Building the Kantorovich potential of three electrons on 12 sites of a simple cubic lattice

A finite lattice model has three electrons, at most one per site. The sites are A (1,0,0), B (1,1,0), C (2,1,0), D (3,1,0), E (1,0,1), F (0,1,1), G (1,1,1), H (2,1,1), J (3,1,1), K (1,2,1), L (2,2,1), M (1,0,2). The Coulomb pair energy 36/r is rounded to w = 36, 25, 21, 18, 16, 15, 12, 11 at squared distances r² = 1, 2, 3, 4, 5, 6, 9, 10. The mean occupations are ρ = A 0.15, B 0.25, C 0.15, D 0.1, E 0.25, F 0.25, G 0.95, H 0.25, J 0.1, K 0.25, L 0.15, M 0.15. A plan is a mixture of configurations (lists of occupied sites) with these means, and V is the least mean repulsion of any plan. No quantum state with these occupations has less.

The pair energies are
   B  C  D  E  F  G  H  J  K  L  M
A 36 25 16 36 21 25 21 15 16 15 18
B    36 18 25 25 36 25 16 25 21 16
C       36 21 16 25 36 25 21 25 15
D          15 11 16 25 36 15 21 12
E             25 36 25 16 18 16 36
F                36 18 12 25 16 21
G                   36 18 36 25 25
H                      36 25 36 21
J                         16 25 15
K                            36 16
L                               15

Given any potential u on the sites, call a configuration's repulsion minus its sum of u its net energy. If c is the lowest of the 220 net energies, averaging gives V ≥ c + Σ u_i ρ_i. Start from the Hartree potential Σ_{j≠i} w_ij ρ_j, rounded: u = A 68, B 79, C 72, D 53, E 77, F 71, G 63, H 81, J 57, K 74, L 68, M 61. The lowest is EHK, with c = 68 − 77 − 81 − 74 = −164, so V ≥ −164 + 206.7 = 42.7.

If every lowest configuration has at most k electrons in a set S, but ρ(S) > k, raising u on S by δ gains δ(ρ(S) − k), until a fuller configuration ties. Each step scans many sets for an S with a large gain. It lists the configurations that are lowest, then one that ties with them soonest and its present net energy.
1. S = G has ρ = 0.95 but gets none from EHK. AGL has 1 there, at 65 − 68 − 63 − 68 = −134, so δ = 30. Now u = (68, 79, 72, 53, 77, 71, 93, 81, 57, 74, 68, 61), c = −164, V ≥ 71.2.
2. S = DFGK has ρ = 1.55 but gets 1 from AGL, EHK. CFG has 2 there, at 77 − 72 − 71 − 93 = −159, so δ = 5. Now u = (68, 79, 72, 58, 77, 76, 98, 81, 57, 79, 68, 61), c = −169, V ≥ 73.95.
3. S = BEGJM has ρ = 1.7 but gets 1 from AGL, CFG, DFG, EHK. BEK has 2 there, at 68 − 79 − 77 − 79 = −167, so δ = 2. Now u = (68, 81, 72, 58, 79, 76, 100, 81, 59, 79, 68, 63), c = −171, V ≥ 75.35.
4. S = GH has ρ = 1.2 but gets at most 1 from AGL, BEK, CFG, DFG, EHK. AGH has 2 there, at 82 − 68 − 100 − 81 = −167, so δ = 4. Now u = (68, 81, 72, 58, 79, 76, 104, 85, 59, 79, 68, 63), c = −175, V ≥ 76.15.
5. S = BEGM has ρ = 1.6 but gets 1 from AGH, AGL, CFG, DFG, EHK, FGH. BGJ has 2 there, at 70 − 81 − 104 − 59 = −174, so δ = 1. Now u = (68, 82, 72, 58, 80, 76, 105, 85, 59, 79, 68, 64), c = −176, V ≥ 76.75.
6. S = ABEFGKM has ρ = 2.25 but gets 2 from AGH, AGL, BGJ, CFG, CGM, DEG, DFG, EGL, EHK, FGH. AGK has 3 there, at 77 − 68 − 105 − 79 = −175, so δ = 1. Now u = (69, 83, 72, 58, 81, 77, 106, 85, 59, 80, 68, 65), c = −178, V ≥ 77.
7. S = BEFGKM has ρ = 2.1 but gets at most 2 from AGH, AGK, AGL, BGJ, CFG, CGM, DEG, DFG, EGL, EHK, FGH. BGM has 3 there, at 77 − 83 − 106 − 65 = −177, so δ = 1. Now u = (69, 84, 72, 58, 82, 78, 107, 85, 59, 81, 68, 66), c = −180, V ≥ 77.1.
8. S = BCDGHKL has ρ = 2.1 but gets 2 from AGK, BGJ, BGM, CFG, CGM, DEG, DFG, EGK, EGL, EHK, FGH. BDG has 3 there, at 70 − 84 − 58 − 107 = −179, so δ = 1. Now u = (69, 85, 73, 59, 82, 78, 108, 86, 59, 82, 69, 66), c = −182, V ≥ 77.2.

The lowest configurations can now be mixed into ρ, and such a plan attains the bound:
probability | configuration | repulsion | sum of u
0.15 | AGK | 25 + 16 + 36 = 77 | 259
0.15 | EGL | 36 + 16 + 25 = 77 | 259
0.15 | FGH | 36 + 18 + 36 = 90 | 272
0.1 | BGJ | 36 + 16 + 18 = 70 | 252
0.1 | BGM | 36 + 16 + 25 = 77 | 259
0.1 | CFG | 16 + 25 + 36 = 77 | 259
0.05 | BGH | 36 + 25 + 36 = 97 | 279
0.05 | CGM | 25 + 15 + 25 = 65 | 247
0.05 | DEG | 15 + 16 + 36 = 67 | 249
0.05 | DGK | 16 + 15 + 36 = 67 | 249
0.05 | EHK | 25 + 18 + 25 = 68 | 250
Hence V = 0.15·77 + 0.15·77 + 0.15·90 + 0.1·70 + 0.1·77 + 0.1·77 + 0.05·97 + 0.05·65 + 0.05·67 + 0.05·67 + 0.05·68 = 77.2, which is 26.22 below the mean field, Σ_{i<j} w_ij ρ_i ρ_j = 103.42. Relative to that 26.22, the gap was 132% initially, 12% after step 2, 4.0% after step 4, 0.76% after step 6 and 0.38% after step 7.